Three-index conditions on a few orbitals: MgBe⁺ at 3.2 Å, (3e, 8o)

The bond is stretched from 2.64 to 3.2 Å. H is the Coulomb Hamiltonian of 3 electrons in the 8 natural orbitals of a ²A₁ CASSCF/cc-pVDZ solution, with 6 inner orbitals (4 a₁, 1 b₁, 1 b₂) kept full. This finite model is defined by its integrals in double precision, and its lower bounds say nothing about the continuum.

Orbitals (C2v labels; main atomic weights):
1 (a₁): σ; Be 2s 74%, Mg 3s 21%
2 (a₁): σ*; Mg 3s 76%, Be 2s 21%
3 (a₁): σ; Be 2p 77%, Mg 3p 15%
4 (b₁), 5 (b₂): Be 2pπ
6 (b₁), 7 (b₂): Mg 3pπ
8 (a₁): σ*; Mg 3p 55%, Be 2p 14%, non-valence 29%

The determinant Φ with occupations |21000000⟩ and unpaired spins up lies at −213.9540 hartree. E is H's lowest doublet eigenvalue, in millihartree (mEh) from there, and −E will be called the correlation energy. On which orbitals must T1 and T2′ be imposed to mend the DQG lower bound?

Energy bounds are rounded outwards (lower ones down, upper ones up). The gaps and percentages that follow come from the printed numbers, and are rounded up where marked ≤.

⟨H⟩ is linear in the one- and two-electron density matrices (the moments), so its minimum under conditions that every state obeys is a lower bound, here certified in interval arithmetic. The minimizing moments are called the optimum. With annihilators a, occupations n = a†a and their total N, ⟨B†B⟩ ≥ 0 for any linear combination B of monomials aa (D), a†a† (Q) or a†a (G). For aaa (T1) or a†aa (T2), the three-electron terms cancel in ⟨B†B + BB†⟩ ≥ 0. T2′ is ⟨B†B + CC†⟩ ≥ 0, where C is of type a†aa and B adds single annihilators to it. With S_z = S = 1/2, the sum rules are ⟨X(N↑ − 2)⟩ = ⟨X(N↓ − 1)⟩ = ⟨XS₊⟩ = 0 for X = 1 or a†a.

Full CI (52 ²A₁ functions) gives a state Ψ with the leading weights |21000000⟩ 0.897, |11100000⟩ 0.026, |01200000⟩ 0.021, |01020000⟩ 0.016, |01002000⟩ 0.016, |10020000⟩ 0.0034 and occupations 1.837, 0.986, 0.077, 0.041, 0.041, 0.006, 0.006, 0.005. Ψ proves E ≤ −47.6033 and is numerically exact, so a lower bound's gap to that is its own slack. DQG gives E ≥ −47.843 in 0.8 s, a gap of 0.2397 mEh, or 0.50% of the correlation energy.

Restricted to k orbitals, T1 and T2′ are matrices with one row for each operator, or C(2k,3) + 2k C(2k,2) + 2k rows. The DQG optimum, with (uncertified) occupations 1.836, 0.985, 0.077, 0.042, 0.042, 0.006, 0.006, 0.006, violates them by over 10⁻⁵ on 2 of the 28 pairs, 16 of the 56 triples and 46 of the 70 quadruples of orbitals. An eigenvalue is the least value of a condition's mean square over B with coefficients of norm 1. Each line below adds the conditions on one of the most violated sets to DQG, or on all sets of a size at once, as separate matrices.
orbitals | rows | lowest eigenvalue | E ≥ | DQG gap closed
{4,6} | 32 | −0.00002 | −47.843 | 0%
{5,7} | 32 | −0.00002 | −47.843 | 0%
{2,3,8} | 116 | −0.00036 | −47.833 | 4.2%
{1,4,6} | 116 | −0.00033 | −47.826 | 7.1%
{1,5,7} | 116 | −0.00033 | −47.826 | 7.1%
{1,2,4,6} | 288 | −0.00070 | −47.7853 | 24%
{1,2,5,7} | 288 | −0.00070 | −47.7853 | 24%
{1,2,3,8} | 288 | −0.00064 | −47.7689 | 31%
{1,3,4,6} | 288 | −0.00038 | −47.818 | 10%
all pairs | 896 | – | −47.842 | 0.4%
all triples | 6496 | – | −47.7796 | 26%

Now grow the best of those quadruples, 1 [σ], 2 [σ*], 3 [σ] and 8 [σ*], by adding each time the orbital that exposes the lowest eigenvalue. The DQG optimum violates T2′ on the set. Take B₁ = a†₈↓a₃↑a₁↑ and B₂ = a†₈↓a₈↑a₂↑ (braces are anticommutators).
rounded mean of | Ψ | DQG
{B₁†, B₁} = n₁↑n₃↑(1−n₈↓) + (1−n₁↑)(1−n₃↑)n₈↓ = n₈↓ + n₁↑n₃↑ − n₁↑n₈↓ − n₃↑n₈↓ | 0.02121 | 0.02105
{B₂†, B₂} = n₂↑n₈↑(1−n₈↓) + (1−n₂↑)(1−n₈↑)n₈↓ | 0.00069 | 0.00026
{B₁†, B₂} = [(1−n₈↓) + n₈↓]a†₁↑a†₃↑a₈↑a₂↑ = a†₁↑a†₃↑a₈↑a₂↑ | 0.00300 | 0.00321
In the last column the cross term's size exceeds the Cauchy–Schwarz limit √(0.02105×0.00026) = 0.00234. For B = B₁ − 5B₂, ⟨B†B + BB†⟩ = 0.02105 + 25×0.00026 − 10×0.00321 = −0.00455, against 0.00846 in Ψ. With 288 rows on {1,2,3,8} (1.5 s), E ≥ −47.7689: 31% of the DQG gap is closed.

Adding orbital 4, 5, 6 or 7 would expose an eigenvalue of −0.00009, −0.00009, −0.00009 or −0.00009, so 4 [Be 2pπ] is next. With 580 rows on {1,2,3,4,8} (2.1 s), E ≥ −47.7669: 32% of the DQG gap is closed.

Adding orbital 5, 6 or 7 would expose an eigenvalue of −0.00030, −0.00077 or −0.00009, so 6 [Mg 3pπ] is next. The previous optimum violates T2′ on the enlarged set. Take B₁ = a†₄↓a₂↑a₁↑ and B₂ = a†₄↓a₆↑a₄↑.
rounded mean of | Ψ | optimum
{B₁†, B₁} = n₁↑n₂↑(1−n₄↓) + (1−n₁↑)(1−n₂↑)n₄↓ = n₄↓ + n₁↑n₂↑ − n₁↑n₄↓ − n₂↑n₄↓ | 0.90251 | 0.90229
{B₂†, B₂} = n₄↑(1−n₄↓)n₆↑ + (1−n₄↑)n₄↓(1−n₆↑) | 0.00027 | 0.00025
{B₁†, B₂} = [(1−n₄↓) + n₄↓]a†₁↑a†₂↑a₆↑a₄↑ = a†₁↑a†₂↑a₆↑a₄↑ | 0.01547 | 0.01916
In the last column the cross term's size exceeds the Cauchy–Schwarz limit √(0.90229×0.00025) = 0.01502. For B = B₁ − 34B₂, ⟨B†B + BB†⟩ = 0.90229 + 1156×0.00025 − 68×0.01916 = −0.11159, against 0.16267 in Ψ. With 1,024 rows on {1,2,3,4,6,8} (4.6 s), E ≥ −47.6867: 65% of the DQG gap is closed.

Adding orbital 5 or 7 would expose an eigenvalue of −0.00021 or −0.00012, so 5 [Be 2pπ] is next. The previous optimum violates T2′ on the enlarged set. Take B₁ = a†₁↓a₅↑a₃↑, B₂ = a†₅↓a₃↑a₁↑, B₃ = a†₂↓a₅↑a₂↑ and B₄ = a†₃↓a₅↑a₂↑, with {B₂†, B₃} = {B₂†, B₄} = 0.
rounded mean of | Ψ | optimum
{B₁†, B₁} = (1−n₁↓)n₃↑n₅↑ + n₁↓(1−n₃↑)(1−n₅↑) = n₁↓ − n₁↓n₃↑ − n₁↓n₅↑ + n₃↑n₅↑ | 0.897389 | 0.897056
{B₂†, B₂} = n₁↑n₃↑(1−n₅↓) + (1−n₁↑)(1−n₃↑)n₅↓ | 0.035882 | 0.036112
{B₃†, B₃} = n₂↑(1−n₂↓)n₅↑ + (1−n₂↑)n₂↓(1−n₅↑) | 0.034011 | 0.033843
{B₄†, B₄} = n₂↑(1−n₃↓)n₅↑ + (1−n₂↑)n₃↓(1−n₅↑) | 0.018693 | 0.018580
{B₁†, B₂} = [n₃↑ + (1−n₃↑)]a†₅↑a†₅↓a₁↓a₁↑ = a†₅↑a†₅↓a₁↓a₁↑ | −0.120774 | −0.121271
{B₁†, B₃} = −[n₅↑ + (1−n₅↑)]a†₂↓a†₃↑a₂↑a₁↓ = −a†₂↓a†₃↑a₂↑a₁↓ | −0.125604 | −0.125562
{B₁†, B₄} = [n₅↑ + (1−n₅↑)]a†₃↑a†₃↓a₂↑a₁↓ = a†₃↑a†₃↓a₂↑a₁↓ | −0.042186 | −0.042236
{B₃†, B₄} = −[n₂↑n₅↑ − (1−n₂↑)(1−n₅↑)]a†₃↓a₂↓ = (1 − n₂↑ − n₅↑)a†₃↓a₂↓ | 0.005634 | 0.005631
For B = 4B₁ + 13B₂ + 14B₃ + 5B₄, the last column gives ⟨B†B + BB†⟩ = 16×0.897056 + 169×0.036112 + 196×0.033843 + 25×0.018580 − 104×0.121271 − 112×0.125562 − 40×0.042236 + 140×0.005631 = −0.022676, against 0.028939 in Ψ. With 1,652 rows on {1,2,3,4,5,6,8} (6.2 s), E ≥ −47.6705: 72% of the DQG gap is closed.

Orbital 7 [Mg 3pπ] comes last. The previous optimum violates T2′ on the enlarged set. Take B₁ = a†₅↓a₂↑a₁↑ and B₂ = a†₅↓a₇↑a₅↑.
rounded mean of | Ψ | optimum
{B₁†, B₁} = n₁↑n₂↑(1−n₅↓) + (1−n₁↑)(1−n₂↑)n₅↓ = n₅↓ + n₁↑n₂↑ − n₁↑n₅↓ − n₂↑n₅↓ | 0.90251 | 0.90223
{B₂†, B₂} = n₅↑(1−n₅↓)n₇↑ + (1−n₅↑)n₅↓(1−n₇↑) | 0.00027 | 0.00034
{B₁†, B₂} = [(1−n₅↓) + n₅↓]a†₁↑a†₂↑a₇↑a₅↑ = a†₁↑a†₂↑a₇↑a₅↑ | 0.01547 | 0.01921
In the last column the cross term's size exceeds the Cauchy–Schwarz limit √(0.90223×0.00034) = 0.01751. For B = B₁ − 38B₂, ⟨B†B + BB†⟩ = 0.90223 + 1444×0.00034 − 76×0.01921 = −0.06677, against 0.11667 in Ψ. With 2,496 rows on {1,2,3,4,5,6,7,8} (9.0 s), E ≥ −47.6034: 99.96% of the DQG gap is closed, and 0.0001 mEh (≤ 0.00022% of the correlation energy) is left.

So 6 of the 8 orbitals, with 41% of the rows, bring 65% of what all 8 gain.